Effective mass along ∇x from the ground state's density, in a square lattice with plane group p4

In the infinite continuum, H = −∇² + (∇²√ρ)/√ρ has ground state √ρ, where

ρ = 1 − 0.1 C₁ − 0.2 C₂
C₁ = cos 2x + cos 2y
C₂ = cos(2x + y) + cos(x − 2y)

For small k along ∇x the lowest band is φ|k|². Bound φ = m/m*, which is also a mean-field condensate's superfluid fraction at this density.

Bounds are rounded outwards (lower ones down, upper ones up). Percentages come from the printed numbers.

For periodic u, the state √ρ exp(iκ(x + u)) has energy κ²J, where J = ⟨ρ|∇(x + u)|²⟩ is a mean over the cell. The best u is exact to order κ², so φ = min J. Subdivision and a term-by-term estimate prove 0.4 ≤ ρ ≤ 1.48, so φ ≥ 0.4. By Cauchy–Schwarz, any conserved current also gives a lower bound. A uniform one gives φ ≥ 1/⟨1/ρ⟩ ≥ 0.94, and straight streamlines (Leggett) the mean of each line's harmonic mean, φ ≥ 0.95. At fixed x, ρ averages to 1 − 0.1 cos 2x, so the best u(x) gives the harmonic mean of that, φ ≤ 0.995.

Any u has a residual r = ∇·ρ∇(x + u), and correcting it would lower J by exactly ⟨r (−∇·ρ∇)⁻¹ r⟩. Replacing ρ there by its extremes puts the minimum between J − R/0.4 and J − R/1.48, where R = ⟨r (−∇²)⁻¹ r⟩. These 18 waves are needed, with −∇²f = tf:

wave | t | mean square
f₁ = sin 2x | 4 | 1/2
f₂ = sin(2x + y) | 5 | 1/2
f₃ = sin(x − 2y) | 5 | 1/2
f₄ = sin x | 1 | 1/2
f₅ = sin y | 1 | 1/2
f₆ = sin(2x − y) | 5 | 1/2
f₇ = sin(x + 2y) | 5 | 1/2
f₈ = sin(2x + 2y) | 8 | 1/2
f₉ = sin(2x − 2y) | 8 | 1/2
f₁₀ = sin(3x − y) | 10 | 1/2
f₁₁ = sin(x + 3y) | 10 | 1/2
f₁₂ = sin(3x − 2y) | 13 | 1/2
f₁₃ = sin(2x + 3y) | 13 | 1/2
f₁₄ = sin 4x | 16 | 1/2
f₁₅ = sin(4x + y) | 17 | 1/2
f₁₆ = sin(x − 4y) | 17 | 1/2
f₁₇ = sin(4x + 2y) | 20 | 1/2
f₁₈ = sin(2x − 4y) | 20 | 1/2

∇x·∇C₁ = −2 f₁ and ∇x·∇C₂ = −2 f₂ − f₃. So u = 0 has r = 0.2 f₁ + 0.4 f₂ + 0.2 f₃ and R = 0.2²×(1/2)/4 + 0.4²×(1/2)/5 + 0.2²×(1/2)/5 ≈ 0.02500, giving 0.937 ≤ φ ≤ 0.984, which gains nothing from below. Next vary u in f₁, f₂ and f₃.

−∇·(C₁∇f₁) = 2 f₈ + 2 f₉ + 4 f₁₄
−∇·(C₂∇f₁) = f₇ + 3 f₁₂ + 4 f₁₅
−∇·(C₁∇f₂) = (1/2) f₅ + (3/2) f₆ + (7/2) f₁₃ + (9/2) f₁₅
−∇·(C₂∇f₂) = (5/2) f₁₀ + (5/2) f₁₁ + 5 f₁₇
−∇·(C₁∇f₃) = (1/2) f₄ − (3/2) f₇ + (7/2) f₁₂ + (9/2) f₁₆
−∇·(C₂∇f₃) = (5/2) f₁₀ − (5/2) f₁₁ + 5 f₁₈

With coefficients c₁, c₂ and c₃, J = 1 − 0.2 c₁ − 0.4 c₂ − 0.2 c₃ + 2 c₁² + 2.5 c₂² + 2.5 c₃². Near its minimum, u = 0.05 f₁ + 0.08 f₂ + 0.04 f₃ has J ≈ 0.97500 and
r = 0.002 f₄ + 0.004 f₅ + 0.012 f₆ + 0.004 f₇ + 0.01 f₈ + 0.01 f₉ + 0.06 f₁₀ + 0.02 f₁₁ + 0.044 f₁₂ + 0.028 f₁₃ + 0.02 f₁₄ + 0.076 f₁₅ + 0.018 f₁₆ + 0.08 f₁₇ + 0.04 f₁₈.
Then R ≈ 0.000735 (its largest parts being 24% from f₁₀, 23% from f₁₅ and 22% from f₁₇), so 0.9731 ≤ φ ≤ 0.9746. The best u has the symmetry of ∇x·∇ρ, and all such waves up to a cutoff give:

symmetrized waves in u | J ≤ | φ ≥ | φ ≤ | width/(1 − φ) | time
10 with t ≤ 5 | 0.9750 | 0.9731 | 0.9745 | 5.4% | 0.8 ms
22 with t ≤ 13 | 0.97465 | 0.97359 | 0.97437 | 3.0% | 0.7 ms
50 with t ≤ 32 | 0.974189 | 0.974161 | 0.974182 | 0.081% | 1 ms
112 with t ≤ 72 | 0.97417595 | 0.97417530 | 0.97417578 | 0.0019% | 2 ms

So 1.02650878 ≤ m*/m ≤ 1.02650930. Second order in ρ − 1 gives 1 − 0.02500, which is provably too high, by about 3.2% of 1 − φ.

Changing the modulation gives:

ρ | second order | certified φ
1 − 0.05 C₁ − 0.1 C₂ | 0.9938 | [0.9937, 0.9938]
1 − 0.2 C₂ | 0.9800 | [0.9795, 0.9796]
1 − 0.1 C₁ | 0.9950 | [0.9949, 0.9950]